12 to 27 fermions held together by a Gaussian well in one dimension

N identical fermions move in the one-dimensional continuum at zero total momentum, with H = Σpᵢ²/2m + Σv(rᵢⱼ) over all pairs and v(r) = −20 exp(−r²). Units are ħ = m = 1. They have four spin states. Bound the bottom E of the spectrum when these hold 3 + 3 + 3 + 3, 4 + 4 + 4 + 4, 5 + 5 + 5 + 4 or 7 + 7 + 7 + 6 particles.

Bounds are rounded outwards (lower ones down, upper ones up), with each boson energy in the summary rounded up. Gaps come from the printed numbers.

Pairs. At zero total momentum H is the sum over pairs of ap² + v with a = 2/N (Hall–Post), so an even pair is above that operator's lowest even level, and an odd pair above its lowest odd one (0 if there is none). Even pairs outnumber odd ones by at most Σ(column − row) over the Young diagram whose columns are the spin populations.
Stars. H is also half the sum, over each choice of a central particle, of the others moving independently around it in ap² + v with a = 1/(N − 1) (Lévy-Leblond). They must fill its levels by Pauli's rule. Let Fₙ be the sum of the lowest n, and F′ₙ the same for particles that must vanish at the centre, which see each odd level twice. A spin state with n particles then contributes [(N − n)Fₙ + nF′ₙ₋₁]/2.
Upper bounds come from determinants of oscillator orbitals, the lowest being exp(−r²/2s). With Q quanta, their internal kinetic energy is (Q + (1/2)(N − 1))/2s, and their potential energy is a sum of Talmi integrals Iₖ, the means of v in the densities r²ᵏ exp(−r²/2s). As v is concave in r², any tangent α + λr² lies above it, and that solvable problem bounds E from the same side (envelope theory).

N = 3 + 3 + 3 + 3. At a = 1/6 the even and odd levels are at least −18.24 and −14.85. The diagram gives 6, so at least 30 of the 66 pairs are odd, and E ≥ 36 × (−18.24) + 30 × (−14.85) ≥ −1103. At a = 1/11 the lowest states are at or above −18.69, −16.13, −13.72 and −11.45, so E ≥ 18 F₃ + 6 F′₂ = 18 × (−48.54) + 6 × (−32.26) ≥ −1068. The determinant has Q = 12 and ⟨H⟩ = 8.75/s + (963/32)I₀ + (171/8)I₁ + (45/16)I₂ + (15/8)I₃ + (315/32)I₄. At s = 0.0554, I₀, I₁, … ≈ −18.98, −17.08, −15.38, −13.85, −12.46, so ⟨H⟩ ≈ 158 − 1128 and E ≤ −970. The tangent at r = 0.397 has α ≈ −19.776 and λ ≈ 17.084, so E ≤ 66α + 17.5√(24λ) ≤ −950.

N = 4 + 4 + 4 + 4. At a = 1/8 the even and odd levels are at least −18.47 and −15.50. The diagram gives 0, so at least 60 of the 120 pairs are odd, and E ≥ 60 × (−18.47) + 60 × (−15.50) ≥ −2039. At a = 1/15 the lowest states are at or above −18.88, −16.67, −14.56, −12.57 and −10.68, so E ≥ 24 F₄ + 8 F′₃ = 24 × (−62.68) + 8 × (−45.91) ≥ −1872. The determinant has Q = 24 and ⟨H⟩ = 15.75/s + ⟨V⟩. At s = 0.0496, ⟨H⟩ ≈ 318 − 2001 and E ≤ −1683. The tangent at r = 0.426 has α ≈ −19.71 and λ ≈ 16.68, so E ≤ 120α + 31.5√(32λ) ≤ −1637.

N = 5 + 5 + 5 + 4. At a = 2/19 the even and odd levels are at least −18.59 and −15.85. The diagram gives −9, so at least 90 of the 171 pairs are odd, and E ≥ 81 × (−18.59) + 90 × (−15.85) ≥ −2933. At a = 1/18 the lowest states are at or above −18.97, −16.95, −15.01, −13.16, −11.41 and −9.75, so E ≥ 21 F₅ + 7.5 F′₄ + 7.5 F₄ + 2 F′₃ = 21 × (−75.50) + 7.5 × (−60.22) + 7.5 × (−64.09) + 2 × (−47.06) ≥ −2612. The determinant has Q = 36 and ⟨H⟩ = 22.5/s + ⟨V⟩. At s = 0.0467, ⟨H⟩ ≈ 481.8 − 2798.7 and E ≤ −2316. The tangent at r = 0.448 has α ≈ −19.647 and λ ≈ 16.363, so E ≤ 171α + 45√(38λ) ≤ −2237.

N = 7 + 7 + 7 + 6. At a = 2/27 the even and odd levels are at least −18.82 and −16.49. The diagram gives −39, so at least 195 of the 351 pairs are odd, and E ≥ 156 × (−18.82) + 195 × (−16.49) ≥ −6152. At a = 1/26 the lowest states are at or above −19.14, −17.45, −15.81, −14.24, −12.72, −11.27, −9.89 and −8.58, so E ≥ 30 F₇ + 10.5 F′₆ + 10.5 F₆ + 3 F′₅ = 30 × (−100.52) + 10.5 × (−85.92) + 10.5 × (−90.63) + 3 × (−74.65) ≥ −5094. The determinant has Q = 78 and ⟨H⟩ = 45.5/s + ⟨V⟩. At s = 0.0413, ⟨H⟩ ≈ 1102 − 5524 and E ≤ −4422. The tangent at r = 0.49 has α ≈ −19.51 and λ ≈ 15.73, so E ≤ 351α + 91√(54λ) ≤ −4195.

Summary. The first bound puts every pair in the even level. The gap is between the best lower bound and the upper one, relative to the size of the lower bound.
N | no Pauli rule | parity | stars | upper bound | gap
3 + 3 + 3 + 3 | −1204 | −1103 | −1068 | −970 | 9.2% (stars)
4 + 4 + 4 + 4 | −2217 | −2039 | −1872 | −1683 | 10% (stars)
5 + 5 + 5 + 4 | −3179 | −2933 | −2612 | −2316 | 11% (stars)
7 + 7 + 7 + 6 | −6606 | −6152 | −5094 | −4422 | 13% (stars)
Subtracting the energy of a Gaussian state of as many bosons proves that antisymmetry costs at least −1068 + 1203 = 135 for N = 12, −1872 + 2215 = 343 for N = 16, −2612 + 3178 = 566 for N = 19 and −5094 + 6602 = 1508 for N = 27.